Local energies for the five-state quantum Potts model on a tetrahedron

The bonds ⟨ij⟩ are 1–2, 1–3, 1–4, 2–3, 2–4, 3–4. Each site has one of five colours. A bond with equal colours has energy J, and each change of one site's colour has amplitude −h. Enclose the lowest eigenvalue E₀ for
  (a) J = 4; h = 1
  (b) J = −4; h = 1
  (c) J = 3; h = 1

Bounds are rounded outwards (lower ones down, upper ones up). Percentages come from the rounded numbers as printed.

(a) No off-diagonal element is positive, so by Perron–Frobenius some ground state is nonnegative and has every symmetry. Up to the site permutations (1 2 3 4) and (1 2), and renaming the colours, the amplitudes (with their weights) are ψ₁ on AAAA (5), ψ₂ on AAAB (80), ψ₃ on AABB (60), ψ₄ on AABC (360), ψ₅ on ABCD (120). The weight w counts the configurations that share an amplitude. H is symmetric for the squared norm Σ wψ², and ⟨H⟩ = Σ wψ(Hψ)/Σ wψ². On the amplitudes, H acts as
  (Hψ)₁ = 24ψ₁ − 16ψ₂
  (Hψ)₂ = −ψ₁ + 9ψ₂ − 3ψ₃ − 9ψ₄
  (Hψ)₃ = −4ψ₂ + 8ψ₃ − 12ψ₄
  (Hψ)₄ = −2ψ₂ − 2ψ₃ − 4ψ₄ − 4ψ₅
  (Hψ)₅ = −12ψ₄ − 4ψ₅
The row sums are 8, −4, −8, −12, −16, so E₀ ≥ −16 (Gershgorin).

For any positive ψ, the lowest level is a weighted average of the entry-by-entry ratios Hψ/ψ, as the overlap of ψ with that nonnegative ground state shows. So the least ratio is a lower bound (Barta), while ⟨H⟩ is an upper bound. ψ = (1, 2, 3, 3, 4) gives Hψ = (−8, −19, −20, −38, −52), with ratios of about −8, −9.5, −6.67, −12.67, −13. The least gives E₀ ≥ −13, and ⟨H⟩ = (−40 − 3040 − 3600 − 41040 − 24960)/(5 + 320 + 540 + 3240 + 1920) ≤ −12.0630.

ψ = (3, 6, 8, 11, 16) gives Hψ = (−24, −72, −92, −136, −196), with ratios of about −8, −12, −11.5, −12.36, −12.25. The least gives E₀ ≥ −136/11 ≥ −12.3637, and ⟨H⟩ = (−360 − 34560 − 44160 − 538560 − 376320)/(45 + 2880 + 3840 + 43560 + 30720) ≤ −12.2642.

ψ = (15, 32, 42, 60, 87) gives Hψ = (−152, −393, −512, −736, −1068), with ratios of about −10.13, −12.28, −12.19, −12.27, −12.28. The least gives E₀ ≥ −393/32 ≥ −12.2813, and ⟨H⟩ = (−11400 − 1006080 − 1290240 − 15897600 − 11149920)/(1125 + 81920 + 105840 + 1296000 + 908280) ≤ −12.2662.

Hence −12.2813 ≤ E₀ ≤ −12.2662, a gap of 0.12% of the trial energy's depth below the best unsymmetrized configuration (at 0). Numerically (uncertified) E₀ ≈ −12.2664, so the lower bound has 99% of the slack.

(b) Now
  (Hψ)₁ = −24ψ₁ − 16ψ₂
  (Hψ)₂ = −ψ₁ − 15ψ₂ − 3ψ₃ − 9ψ₄
  (Hψ)₃ = −4ψ₂ − 8ψ₃ − 12ψ₄
  (Hψ)₄ = −2ψ₂ − 2ψ₃ − 12ψ₄ − 4ψ₅
  (Hψ)₅ = −12ψ₄ − 4ψ₅
The row sums are −40, −28, −24, −20, −16, so E₀ ≥ −40.

ψ = (6, 2, 1, 1, 1) gives Hψ = (−176, −48, −28, −22, −16), with ratios of about −29.33, −24, −28, −22, −16. The least gives E₀ ≥ −88/3 ≥ −29.3334, and ⟨H⟩ = (−5280 − 7680 − 1680 − 7920 − 1920)/(180 + 320 + 60 + 360 + 120) = −306/13 ≤ −23.5384.

ψ = (19, 3, 2, 1, 1) gives Hψ = (−504, −79, −40, −26, −16), with ratios of about −26.53, −26.33, −20, −26, −16. The least gives E₀ ≥ −504/19 ≥ −26.5264, and ⟨H⟩ = (−47880 − 18960 − 4800 − 9360 − 1920)/(1805 + 720 + 240 + 360 + 120) ≤ −25.5531.

ψ = (90, 12, 5, 3, 2) gives Hψ = (−2352, −312, −124, −78, −44), with ratios of about −26.13, −26, −24.8, −26, −22. The least gives E₀ ≥ −392/15 ≥ −26.1334, and ⟨H⟩ = (−1058400 − 299520 − 37200 − 84240 − 10560)/(40500 + 11520 + 1500 + 3240 + 480) ≤ −26.0293.

Hence −26.1334 ≤ E₀ ≤ −26.0293, a gap of 5.1% of the trial energy's depth below the best unsymmetrized configuration (at −24). Numerically E₀ ≈ −26.0437, so the lower bound has 86% of the slack.

(c) Now
  (Hψ)₁ = 18ψ₁ − 16ψ₂
  (Hψ)₂ = −ψ₁ + 6ψ₂ − 3ψ₃ − 9ψ₄
  (Hψ)₃ = −4ψ₂ + 6ψ₃ − 12ψ₄
  (Hψ)₄ = −2ψ₂ − 2ψ₃ − 5ψ₄ − 4ψ₅
  (Hψ)₅ = −12ψ₄ − 4ψ₅
The row sums are 2, −7, −10, −13, −16, so E₀ ≥ −16.

ψ = (2, 3, 4, 4, 5) gives Hψ = (−12, −32, −36, −54, −68), with ratios of about −6, −10.67, −9, −13.5, −13.6. The least gives E₀ ≥ −68/5 = −13.6, and ⟨H⟩ = (−120 − 7680 − 8640 − 77760 − 40800)/(20 + 720 + 960 + 5760 + 3000) = −6750/523 ≤ −12.9063.

ψ = (5, 8, 10, 13, 17) gives Hψ = (−38, −104, −128, −169, −224), with ratios of about −7.6, −13, −12.8, −13, −13.18. The least gives E₀ ≥ −224/17 ≥ −13.1765, and ⟨H⟩ = (−950 − 66560 − 76800 − 790920 − 456960)/(125 + 5120 + 6000 + 60840 + 34680) ≤ −13.0397.

ψ = (22, 41, 51, 67, 89) gives Hψ = (−260, −532, −662, −875, −1160), with ratios of about −11.82, −12.98, −12.98, −13.06, −13.03. The least gives E₀ ≥ −875/67 ≥ −13.0598, and ⟨H⟩ = (−28600 − 1744960 − 2025720 − 21105000 − 12388800)/(2420 + 134480 + 156060 + 1616040 + 950520) ≤ −13.0417.

Hence −13.0598 ≤ E₀ ≤ −13.0417, a gap of 0.14% of the trial energy's depth below the best unsymmetrized configuration (at 0). Numerically E₀ ≈ −13.0418, so the lower bound has over 99% of the slack.